Stability against breakup of charges (−1, −1, −1, +2) of masses (10, 10, 10, 1) in a plane

Four point charges move in a continuous plane, with H = Σ pᵢ²/2mᵢ + Σᵢ<ⱼ qᵢqⱼ/rᵢⱼ and ħ = 1. Particles 1 to 4 have charges −1, −1, −1, +2 and masses 10, 10, 10, 1. E is the bottom of the spectrum, at zero total momentum. No exclusion principle is imposed, as if identical particles were bosons or all had different internal states. Labels such as 14 name groups of particles. Is there a bound state, and by how much?

All bounds are rounded outwards (lower ones down, upper ones up), with T and the required −V rounded up. Percentages come from the printed numbers and, except the first trial function's, are rounded down.

By the HVZ theorem the continuum starts at the lowest breakup into two fragments. A trial energy proves binding only against lower bounds on those. A fragment with no attraction counts as 0, and a pair with attraction −g/r and ν = 1/mᵢ + 1/mⱼ has −2g²/ν. Triples are bounded below by a verified local energy (Barta) or by their pairs. Upper bounds come from Gaussians or from their own breakups. Rounded outwards:
14, 24, 34: g = 2, ν = 1.1, energy [−7.2728, −7.2727]
124, 134, 234: [−12.3899, −12.3273], at least 69% below its pair 14

The breakups, up to symmetry, are:
fragments | their charges | energy
124 + 3 | 0, −1 | [−12.3899, −12.3273]
12 + 34 | −2, +1 | [−7.2728, −7.2727]
123 + 4 | −3, +2 | 0
The lowest is 124 + 3.

A first trial function is exp(−Σ aᵢⱼrᵢⱼ²), with a₁₄ = a₂₄ = a₃₄ = 2.2 and the rest zero. Its kinetic energy is Σaν ≈ (3 × 2.2 × 1.1) ≈ 7.26. Each ⟨1/r⟩ is √(2π/Ω), where Ω is the pair's resistance in a network of conductances aᵢⱼ: Ω₁₂ = Ω₁₃ = Ω₂₃ = 0.9091, Ω₁₄ = Ω₂₄ = Ω₃₄ = 0.4545. The potential energy is 3 × 2.629 − 6 × 3.718 ≈ −14.42. The total, about −7.16, is 42% short of −12.3899.

Sums of such Gaussians, symmetrized and with every aᵢⱼ locally optimized as a random search adds terms, under a growing cap on their widths, give in ball arithmetic the upper bounds U. Margins are relative, and rounded down.
Gaussians | U | margin below −12.3899 | below −12.3273 (no proof) | seconds
1 | −10.83 | −12.6% | −12.2% | 0.02
3 | −13.01 | 5.00% | 5.53% | 0.07
8 | −13.58 | 9.60% | 10.1% | 0.3
20 | −13.6645 | 10.2% | 10.8% | 1.2
60 | −13.6732 | 10.3% | 10.9% | 2.9
200 | −13.6737 | 10.3% | 10.9% | 10

U first passes −12.3899 with three Gaussians. The system is bound, by at least 1.28. A separate splitting of H into triples gives E ≥ −16.294, so the binding energy is at most 3.97.

In the last trial state (⟨1/r⟩ is rounded so as to raise the energy, and ⟨r⟩ is uncertified):
pairs | qᵢqⱼ | ⟨1/r⟩ | ⟨r⟩ | ⟨r⟩ of the pair alone
12, 13, 23 | +1 | 3.6509 | 0.387 | –
14, 24, 34 | −2 | 6.3833 | 0.307 | 0.275
Its potential energy is thus V ≤ −27.347, and its kinetic energy is found to be T ≤ 7.5334/m₁ + 7.5334/m₂ + 7.5334/m₃ + 11.414/m₄. For other masses the same state, best dilated, gives E ≤ −V²/(4T). That proves binding if it's below each breakup whose fragments don't have opposite charges, since a 1/r tail binds any that do. For a fragment of three or more, lighter particles keep the lower bound, and ones f times as heavy at worst multiply it by f. For example:
change | T | E ≤ | those breakups ≥ | verdict
m₁ × 0.5 | 14.428 | −12.958 | −12.390 (1 + 234) | bound
m₁ × 0.9 | 13.758 | −13.589 | −12.390 (1 + 234) | bound
m₁ × 1.1 | 13.606 | −13.741 | −13.629 (124 + 3) | bound
m₁ × 2 | 13.298 | −14.059 | −24.780 (124 + 3) | undecided
m₄ × 0.5 | 25.089 | −7.452 | −12.390 (1 + 234) | undecided
m₄ × 0.9 | 14.943 | −12.511 | −12.390 (1 + 234) | bound
m₄ × 1.1 | 12.637 | −14.795 | −13.629 (1 + 234) | bound
m₄ × 2 | 7.9671 | −23.467 | −24.780 (1 + 234) | undecided
m₁, m₂ and m₃ × 0.5 | 15.935 | −11.732 | −12.390 (1 + 234) | undecided
m₁, m₂ and m₃ × 0.9 | 13.926 | −13.425 | −12.390 (1 + 234) | bound
m₁, m₂ and m₃ × 1.1 | 13.469 | −13.881 | −13.629 (1 + 234) | bound
m₁, m₂ and m₃ × 2 | 12.545 | −14.903 | −24.780 (1 + 234) | undecided
At the original masses it's enough that −V ≥ 26.034 > √(4 × 13.675 × 12.3899). The repulsions add up to at most 10.96 and can only raise thresholds, so they could all be 11% stronger.